Bounds from the relative motion of a pair: 4 electrons (2 up, 2 down) in a 2D trap at coupling 5

In the 2D continuum and in oscillator units, 4 electrons (2 up, 2 down) have H = Σ (pᵢ² + rᵢ²)/2 + Σ 5/rᵢⱼ, with six pairs. Bound the lowest energy E.

Final and intermediate bounds are rounded outwards (lower ones down, upper ones up), with their coefficients rounded in the safe direction. Gaps come from the printed bounds.

1. Hall and Post's identity. Σ pᵢ² = ((Σ pᵢ)² + Σ (pᵢ − pⱼ)²)/4, and the same holds for positions. So H is the centre of mass, at 1, plus 1/2 of a sum over pairs of h = −∇² + r²/4 + 10/r. Total spin at least 0 makes at least 3·4·2/8 = 3 of the 6 pairs triplets on average, and those are odd in r. Odd levels lie higher, so that least number is the worst case.

2. The pair. If φu > 0 and Q = r(h − ε)(φu)/φ ≥ 0, then h ≥ ε at that angular momentum, by Barta's inequality. The polynomial u is the series solution of Q = 0, cut off and rounded down.
Even pairs are lowest at ℓ = 0.
ε = 5.8, φ = exp(−0.075r²): Q = −ru″ − (1 − 0.3r²)u′ + (10 − 5.5r + 0.2275r³)u.
Then u = 1 + 10r gives Q ≥ 94.5r − 52r² + 0.227r³ + 2.27r⁴ ≥ r(r − 2.731)²(12.625 + 2.27r), term by term.
ε = 6.09, φ = exp(−0.16r²): Q = −ru″ − (1 − 0.64r²)u′ + (10 − 5.45r + 0.1476r³)u.
Then u = 1 + 10r + 23.6r² gives Q ≥ 0.15r + 187.9r² − 98.27r³ + 1.476r⁴ + 3.483r⁵ ≥ r²(r − 2.93)²(21.88 + 3.483r), term by term.
ε = 6.22, φ = exp(−0.2r²): Q = −ru″ − (1 − 0.8r²)u′ + (10 − 5.42r + 0.09r³)u.
Then u = 1 + 10r + 23r² + 20r³ gives Q ≥ 2.58r + 3.8r² + 112r³ − 59.5r⁴ + 2.07r⁵ + 1.8r⁶ ≥ r³(r − 2.96)²(12.72 + 1.8r), term by term.
Odd pairs are lowest at ℓ = 1.
ε = 6.1, φ = r·exp(−0.12r²): Q = −ru″ − (3 − 0.48r²)u′ + (10 − 5.14r + 0.1924r³)u.
Then u = 1 + 3.3r gives Q ≥ 0.1 + 27.8r − 15.4r² + 0.192r³ + 0.634r⁴ ≥ r(r − 2.747)²(3.6751 + 0.634r), term by term.
ε = 6.36, φ = r·exp(−0.2r²): Q = −ru″ − (3 − 0.8r²)u′ + (10 − 4.76r + 0.09r³)u.
Then u = 1 + 3.3r + 3.5r² gives Q ≥ 0.1 + 0.24r + 21.9r² − 11.0r³ + 0.297r⁴ + 0.315r⁵ ≥ r²(r − 3.112)²(2.2575 + 0.315r), term by term.
ε = 6.48, φ = r·exp(−0.23r²): Q = −ru″ − (3 − 0.92r²)u′ + (10 − 4.64r + 0.0384r³)u.
Then u = 1 + 3.33r + 3.58r² + 1.56r³ gives Q ≥ 0.01 + 0.02r + 0.0124r² + 5.614r³ − 2.805r⁴ + 0.1374r⁵ + 0.05990r⁶ ≥ r³(r − 3.26)²(0.5279 + 0.05990r), term by term.
The first polynomials give E ≥ 1 + (3/2)·5.8 + (3/2)·6.1 = 18.85, and the last E ≥ 1 + (3/2)·6.22 + (3/2)·6.48 = 20.05.

3. A trial state. Fill the unit oscillator's orbitals, labelled by right and left circular quanta: (0,0) (1,0) for both spins. The pair distribution follows from the form factors ⟨a|e^(ik·r)|b⟩, quoted without e^(−x/2), where x = k²/2. Each mode contributes the Laguerre polynomial Lₙ(y) on the diagonal, and the squared modulus (m!/n!)y^(n−m)[Lₘ^(n−m)(y)]² between m < n quanta, with y = x/2. The squared form factors between different orbitals are x/2 for (0,0)(1,0).
The diagonal form factors sum to 4 − x, whose square is 16 − 8x + x².
Exchange removes the sum of all squared moduli, 2 + x²/4 (each spin).
Halving the rest, Σ⟨e^(ik·rᵢⱼ)⟩ = (6 − 4x + x²/4)e^(−x). By Fourier transformation, xʲe^(−x) adds to ⟨rˢ⟩ the Gaussian's value times (−s/2)(1 − s/2)…(j − 1 − s/2).
In Σ⟨1/rᵢⱼ⟩ the powers of x count as 1, 1/2, 3/4 times √(π/2), which gives (6 − 2 + 3/16)·√(π/2) ≤ 5.2483.
No particle can lose a quantum, so the centre of mass is in its ground state, and the relative motion has the oscillator energy 2 + 3 = 5, half of it kinetic.

4. The upper bound. Stretching only the relative coordinates by t gives ⟨H⟩ ≤ 1 + 5/(2t²) + 5t²/2 + 26.242/t. At t = 1.8, E ≤ 24.46.

Result: 20.05 ≤ E ≤ 24.46. Relative to the trial energy's rise above the free level, 24.46 − 6 = 18.46, the gaps are 30.4% (first polynomial) and 23.9% (last polynomial). The pair's numerical solution, which guided each ε, would raise 20.05 to 20.37 (uncertified).

Second case. 4 electrons (2 up, 2 down) have H = Σ (pᵢ² + rᵢ²)/2 + Σ 15/(2rᵢⱼ), with six pairs.

1. Hall and Post's identity. Σ pᵢ² = ((Σ pᵢ)² + Σ (pᵢ − pⱼ)²)/4, and the same holds for positions. So H is the centre of mass, at 1, plus 1/2 of a sum over pairs of h = −∇² + r²/4 + 15/r. Total spin at least 0 makes at least 3·4·2/8 = 3 of the 6 pairs triplets on average, and those are odd in r.

2. The pair.
Even pairs are lowest at ℓ = 0.
ε = 7.5, φ = exp(−0.075r²): Q = −ru″ − (1 − 0.3r²)u′ + (15 − 7.2r + 0.2275r³)u.
Then u = 1 + 15r gives Q ≥ 217.8r − 103.5r² + 0.2275r³ + 3.412r⁴ ≥ r(r − 3.16)²(21.79 + 3.412r), term by term.
ε = 7.7, φ = exp(−0.13r²): Q = −ru″ − (1 − 0.52r²)u′ + (15 − 7.18r + 0.1824r³)u.
Then u = 1 + 15r + 54.4r² gives Q ≥ 0.22r + 716.1r² − 333.9r³ + 2.736r⁴ + 9.922r⁵ ≥ r²(r − 3.259)²(67.407 + 9.922r), term by term.
ε = 7.97, φ = exp(−0.2r²): Q = −ru″ − (1 − 0.8r²)u′ + (15 − 7.17r + 0.09r³)u.
Then u = 1 + 15r + 54.4r² + 80.0r³ + 56.0r⁴ gives Q ≥ 0.23r + 0.45r² + 1.082r³ + 459.7r⁴ − 217.5r⁵ + 7.2r⁶ + 5.04r⁷ ≥ r⁴(r − 3.35)²(40.96 + 5.04r), term by term.
Odd pairs are lowest at ℓ = 1.
ε = 7.8, φ = r·exp(−0.13r²): Q = −ru″ − (3 − 0.52r²)u′ + (15 − 6.76r + 0.1824r³)u.
Then u = 1 + 5r gives Q ≥ 68.24r − 31.2r² + 0.1824r³ + 0.912r⁴ ≥ r(r − 3.311)²(6.2216 + 0.912r), term by term.
ε = 8.04, φ = r·exp(−0.19r²): Q = −ru″ − (3 − 0.76r²)u′ + (15 − 6.52r + 0.1056r³)u.
Then u = 1 + 5r + 8.5r² + 6.5r³ gives Q ≥ 0.48r + 1.2r² + 55.1r³ − 27.1r⁴ + 0.897r⁵ + 0.686r⁶ ≥ r³(r − 3.22)²(5.314 + 0.686r), term by term.
ε = 8.15, φ = r·exp(−0.22r²): Q = −ru″ − (3 − 0.88r²)u′ + (15 − 6.39r + 0.0564r³)u.
Then u = 1 + 5r + 8.57r² + 6.73r³ + 2.55r⁴ gives Q ≥ 0.05r + 0.05r² + 0.1273r³ + 13.29r⁴ − 6.836r⁵ + 0.3795r⁶ + 0.1438r⁷ ≥ r⁴(r − 3.198)²(1.2992 + 0.1438r), term by term.
The first polynomials give E ≥ 1 + (3/2)·7.5 + (3/2)·7.8 = 23.95, and the last E ≥ 1 + (3/2)·7.97 + (3/2)·8.15 = 25.18.

3. A trial state. As in the last case.

4. The upper bound. Stretching only the relative coordinates by t gives ⟨H⟩ ≤ 1 + 5/(2t²) + 5t²/2 + 39.363/t. At t = 2, E ≤ 31.31.

Result: 25.18 ≤ E ≤ 31.31. Relative to the trial energy's rise above the free level, 31.31 − 6 = 25.31, the gaps are 29.1% (first polynomial) and 24.2% (last polynomial). The pair's numerical solution would raise 25.18 to 25.47 (uncertified).

Third case. 4 electrons (2 up, 2 down) have H = Σ (pᵢ² + rᵢ²)/2 + Σ 10/rᵢⱼ, with six pairs.

1. Hall and Post's identity. Σ pᵢ² = ((Σ pᵢ)² + Σ (pᵢ − pⱼ)²)/4, and the same holds for positions. So H is the centre of mass, at 1, plus 1/2 of a sum over pairs of h = −∇² + r²/4 + 20/r. Total spin at least 0 makes at least 3·4·2/8 = 3 of the 6 pairs triplets on average, and those are odd in r.

2. The pair.
Even pairs are lowest at ℓ = 0.
ε = 8.9, φ = exp(−0.05r²): Q = −ru″ − (1 − 0.2r²)u′ + (20 − 8.7r + 0.24r³)u.
Then u = 1 + 20r gives Q ≥ 391r − 170r² + 0.24r³ + 4.8r⁴ ≥ r(r − 3.42)²(33.07 + 4.8r), term by term.
ε = 9.2, φ = exp(−0.13r²): Q = −ru″ − (1 − 0.52r²)u′ + (20 − 8.68r + 0.1824r³)u.
Then u = 1 + 20r + 97r² + 190r³ gives Q ≥ 3.32r + 66.8r² + 3050r³ − 1350r⁴ + 17.6r⁵ + 34.6r⁶ ≥ r³(r − 3.441)²(255.71 + 34.6r), term by term.
ε = 9.42, φ = exp(−0.175r²): Q = −ru″ − (1 − 0.7r²)u′ + (20 − 8.72r + 0.1275r³)u.
Then u = 1 + 20r + 97.8r² + 199r³ + 204r⁴ gives Q ≥ 0.08r + 4.6r² + 0.2315r³ + 2765r⁴ − 1196r⁵ + 25.37r⁶ + 26.01r⁷ ≥ r⁴(r − 3.604)²(212.85 + 26.01r), term by term.
Odd pairs are lowest at ℓ = 1.
ε = 9.2, φ = r·exp(−0.11r²): Q = −ru″ − (3 − 0.44r²)u′ + (20 − 8.32r + 0.2016r³)u.
Then u = 1 + 6.6r gives Q ≥ 0.2 + 123r − 52.1r² + 0.201r³ + 1.33r⁴ ≥ r(r − 3.564)²(9.6812 + 1.33r), term by term.
ε = 9.44, φ = r·exp(−0.17r²): Q = −ru″ − (3 − 0.68r²)u′ + (20 − 8.08r + 0.1344r³)u.
Then u = 1 + 6.6r + 15r² + 16r³ gives Q ≥ 0.2 + 3.92r + 11.1r² + 219r³ − 95.8r⁴ + 2.01r⁵ + 2.15r⁶ ≥ r³(r − 3.555)²(17.296 + 2.15r), term by term.
ε = 9.60, φ = r·exp(−0.2r²): Q = −ru″ − (3 − 0.8r²)u′ + (20 − 8r + 0.09r³)u.
Then u = 1 + 6.66r + 15.6r² + 17.6r³ + 10.5r⁴ gives Q ≥ 0.02 + 0.4r + 0.048r² + 0.25r³ + 112.0r⁴ − 49.00r⁵ + 1.584r⁶ + 0.945r⁷ ≥ r⁴(r − 3.637)²(8.4579 + 0.945r), term by term.
The first polynomials give E ≥ 1 + (3/2)·8.9 + (3/2)·9.2 = 28.15, and the last E ≥ 1 + (3/2)·9.42 + (3/2)·9.60 = 29.53.

3. A trial state. As in the last case.

4. The upper bound. Stretching only the relative coordinates by t gives ⟨H⟩ ≤ 1 + 5/(2t²) + 5t²/2 + 52.483/t. At t = 2.2, E ≤ 37.48.

Result: 29.53 ≤ E ≤ 37.48. Relative to the trial energy's rise above the free level, 37.48 − 6 = 31.48, the gaps are 29.6% (first polynomial) and 25.3% (last polynomial). The pair's numerical solution would raise 29.53 to 30.03 (uncertified).